Quantum Max Cut on a 4-regular graph with 11 vertices and 22 edges

On 11 qubits, hᵢⱼ = (1 − SWAPᵢⱼ)/2 projects on a singlet. Bound the top eigenvalue λ of Σ hᵢⱼ over the 22 edges 1–2, 1–4, 1–10, 1–11, 2–3, 2–5, 2–9, 3–4, 3–6, 3–7, 4–5, 4–8, 5–6, 5–7, 6–7, 6–10, 7–8, 8–9, 8–11, 9–10, 9–11, 10–11.

Bounds are rounded outwards (lower ones down, upper ones up). Percentages come from the printed bounds, and the share of λ that the matching achieves is rounded down.

Any state's score bounds λ from below. A maximum cut, {1,3,5,8,9,10} | {2,4,6,7,11}, misses 1–10, 6–7, 8–9, 9–10, and scores 18/2 as a product state. Singlets on the matching 1–11, 2–9, 3–7, 4–8, 5–6 leave 1/4 on the other edges, and score 5 + 17/4 = 9.25.

From above, a star of d edges has Σh ≤ (d+1)/2, so the positive parts of 2⟨h⟩ − 1 form a fractional matching. Its dual, yᵢ + yⱼ ≥ 1 with y = 1/2 on every vertex, gives λ ≤ (22 + 5.5)/2 = 13.75.

Squares of Hermitian operators are nonnegative, and expand by h² = h and {hᵢⱼ, hᵢₖ} = (hᵢⱼ + hᵢₖ − hⱼₖ)/2. Images are under (3 5).
  (3 − (h₁,₂ + h₁,₄ + h₁,₁₀) − 2h₁,₁₁)² = 9 − 3(h₁,₂ + h₁,₄ + h₁,₁₀) − 5h₁,₁₁ − 0.5(h₂,₄ + h₂,₁₀ + h₄,₁₀) − (h₂,₁₁ + h₄,₁₁ + h₁₀,₁₁), weight 36
  (5 − 2(h₁,₂ + h₂,₃ + h₂,₅ + h₂,₉))² = 25 − 10(h₁,₂ + h₂,₃ + h₂,₅ + h₂,₉) − 2(h₁,₃ + h₁,₅ + h₁,₉ + h₃,₅ + h₃,₉ + h₅,₉), weight 11
  (8 − 3(h₁,₂ + h₂,₃ + h₂,₅) − 4h₂,₉)² = 64 − 24(h₁,₂ + h₂,₃ + h₂,₅) − 30h₂,₉ − 4.5(h₁,₃ + h₁,₅ + h₃,₅) − 6(h₁,₉ + h₃,₉ + h₅,₉), weight 2
  (5 − 2(h₂,₃ + h₃,₄ + h₃,₆ + h₃,₇))² = 25 − 10(h₂,₃ + h₃,₄ + h₃,₆ + h₃,₇) − 2(h₂,₄ + h₂,₆ + h₂,₇ + h₄,₆ + h₄,₇ + h₆,₇), weight 11, 2 images
  (5 − 2(h₁,₄ + h₃,₄ + h₄,₅ + h₄,₈))² = 25 − 10(h₁,₄ + h₃,₄ + h₄,₅ + h₄,₈) − 2(h₁,₃ + h₁,₅ + h₁,₈ + h₃,₅ + h₃,₈ + h₅,₈), weight 16
  (9 − 4(h₃,₆ + h₅,₆ + h₆,₇ + h₆,₁₀))² = 81 − 32(h₃,₆ + h₅,₆ + h₆,₇ + h₆,₁₀) − 8(h₃,₅ + h₃,₇ + h₃,₁₀ + h₅,₇ + h₅,₁₀ + h₇,₁₀), weight 4
  (10 − 5(h₃,₇ + h₅,₇) − 4(h₆,₇ + h₇,₈))² = 100 − 42.5(h₃,₇ + h₅,₇) − 36(h₆,₇ + h₇,₈) − 12.5h₃,₅ − 10(h₃,₆ + h₃,₈ + h₅,₆ + h₅,₈) − 8h₆,₈, weight 3
  (6 − 2(h₄,₈ + h₈,₉) − 3(h₇,₈ + h₈,₁₁))² = 36 − 12(h₄,₈ + h₈,₉) − 16.5(h₇,₈ + h₈,₁₁) − 3(h₄,₇ + h₄,₁₁ + h₇,₉ + h₉,₁₁) − 2h₄,₉ − 4.5h₇,₁₁, weight 9
  (4 − 2(h₂,₉ + h₉,₁₀ + h₉,₁₁) − h₈,₉)² = 16 − 7(h₂,₉ + h₉,₁₀ + h₉,₁₁) − 4h₈,₉ − (h₂,₈ + h₈,₁₀ + h₈,₁₁) − 2(h₂,₁₀ + h₂,₁₁ + h₁₀,₁₁), weight 14
  (7 − 2h₁,₁₀ − 3(h₆,₁₀ + h₁₀,₁₁) − 4h₉,₁₀)² = 49 − 14h₁,₁₀ − 19.5(h₆,₁₀ + h₁₀,₁₁) − 24h₉,₁₀ − 3(h₁,₆ + h₁,₁₁) − 4h₁,₉ − 6(h₆,₉ + h₉,₁₁) − 4.5h₆,₁₁, weight 7
  (3 − 2(h₁,₁₀ + h₁,₁₁ + h₁₀,₁₁))² = 9 − 6(h₁,₁₀ + h₁,₁₁ + h₁₀,₁₁), weight 11
  (3 − 2(h₈,₉ + h₈,₁₁ + h₉,₁₁))² = 9 − 6(h₈,₉ + h₈,₁₁ + h₉,₁₁), weight 17
The weighted sum is ≥ 0, with constant 36×9 + 11×25 + 2×64 + 2×11×25 + 16×25 + 4×81 + 3×100 + 9×36 + 14×16 + 7×49 + 11×9 + 17×9 = 3444. Dropping non-edges, each coefficient of −h should reach 268:
  1–2: 36×3 + 11×10 + 2×24 = 266, short by 2
  1–4: 36×3 + 16×10 = 268
  1–10: 36×3 + 7×14 + 11×6 = 272
  1–11: 36×5 + 7×3 + 11×6 = 267, short by 1
  2–3, 2–5: 2×11×10 + 2×24 = 268
  2–9: 11×10 + 2×30 + 14×7 = 268
  3–4, 4–5: 11×10 + 16×10 = 270
  3–6, 5–6: 11×10 + 4×32 + 3×10 = 268
  3–7, 5–7: 11×10 + 4×8 + 3×42.5 = 269.5
  4–8: 16×10 + 9×12 = 268
  6–7: 2×11×2 + 4×32 + 3×36 = 280
  6–10: 4×32 + 7×19.5 = 264.5, short by 3.5
  7–8: 3×36 + 9×16.5 = 256.5, short by 11.5
  8–9: 9×12 + 14×4 + 17×6 = 266, short by 2
  8–11: 9×16.5 + 14×1 + 17×6 = 264.5, short by 3.5
  9–10: 14×7 + 7×24 = 266, short by 2
  9–11: 9×3 + 14×7 + 7×6 + 17×6 = 269
  10–11: 36×1 + 14×2 + 7×19.5 + 11×6 = 266.5, short by 1.5
Since h ≤ 1, λ ≤ (3444 + 27)/268 < 12.9515.

Diagonalization certifies 11.6239 ≤ λ ≤ 11.6240. Measured from the lower end, the stars are 18% off and these squares 11%. At level k of a hierarchy, a semidefinite program finds the best sum of squares of degree-k polynomials in Paulis or swaps:
  Pauli level 1 (46 moments): λ ≤ 17.0338, 47% off
  swap level 1 (748 moments, 0.2 s): λ ≤ 12.0596, 3.7% off
  Pauli level 2 (748 moments, 0.4 s): λ ≤ 11.8645, 2.1% off

Uncertified ⟨h⟩ at swap level 1 (in brackets, the top eigenstate), for one edge of each symmetry class: 0.61 (0.63) on 1–2, 0.58 (0.55) on 1–4, 0.41 (0.42) on 1–10, 0.67 (0.61) on 1–11, 0.58 (0.61) on 2–3, 0.58 (0.40) on 2–9, 0.62 (0.62) on 3–4, 0.53 (0.50) on 3–6, 0.59 (0.63) on 3–7, 0.57 (0.59) on 4–8, 0.24 (0.11) on 6–7, 0.70 (0.57) on 6–10, 0.70 (0.66) on 7–8, 0.36 (0.32) on 8–9, 0.58 (0.67) on 8–11, 0.63 (0.77) on 9–10, 0.47 (0.30) on 9–11, 0.32 (0.32) on 10–11. The relaxation puts 17.814 on the 55 pairs within {1…11}, where a total spin ≥ 1/2 allows (11 − 1)(11 + 3)/8 = 17.5. That constraint alone gives 11.9150, closing 33% of the gap.

Total spin 11/2 scores 0. For each lower total spin S, the top eigenvalue, and its bound from swap level 1 with ⟨hS²⟩ = S(S+1)⟨h⟩ imposed:
  S = 9/2, irrep [10,1], dimension 11 − 1 = 10: 3.591; bound 3.614
  S = 7/2, irrep [9,2], dimension 55 − 11 = 44: 6.523; bound 6.778
  S = 5/2, irrep [8,3], dimension 165 − 55 = 110: 8.855; bound 9.222
  S = 3/2, irrep [7,4], dimension 330 − 165 = 165: 10.625; bound 10.925
  S = 1/2, irrep [6,5], dimension 462 − 330 = 132: 11.624; bound 11.914
Only S = 1/2 has a bound reaching λ.

By the printed squares alone, the matching achieves 9.25/12.9515 ≥ 71.4% of λ.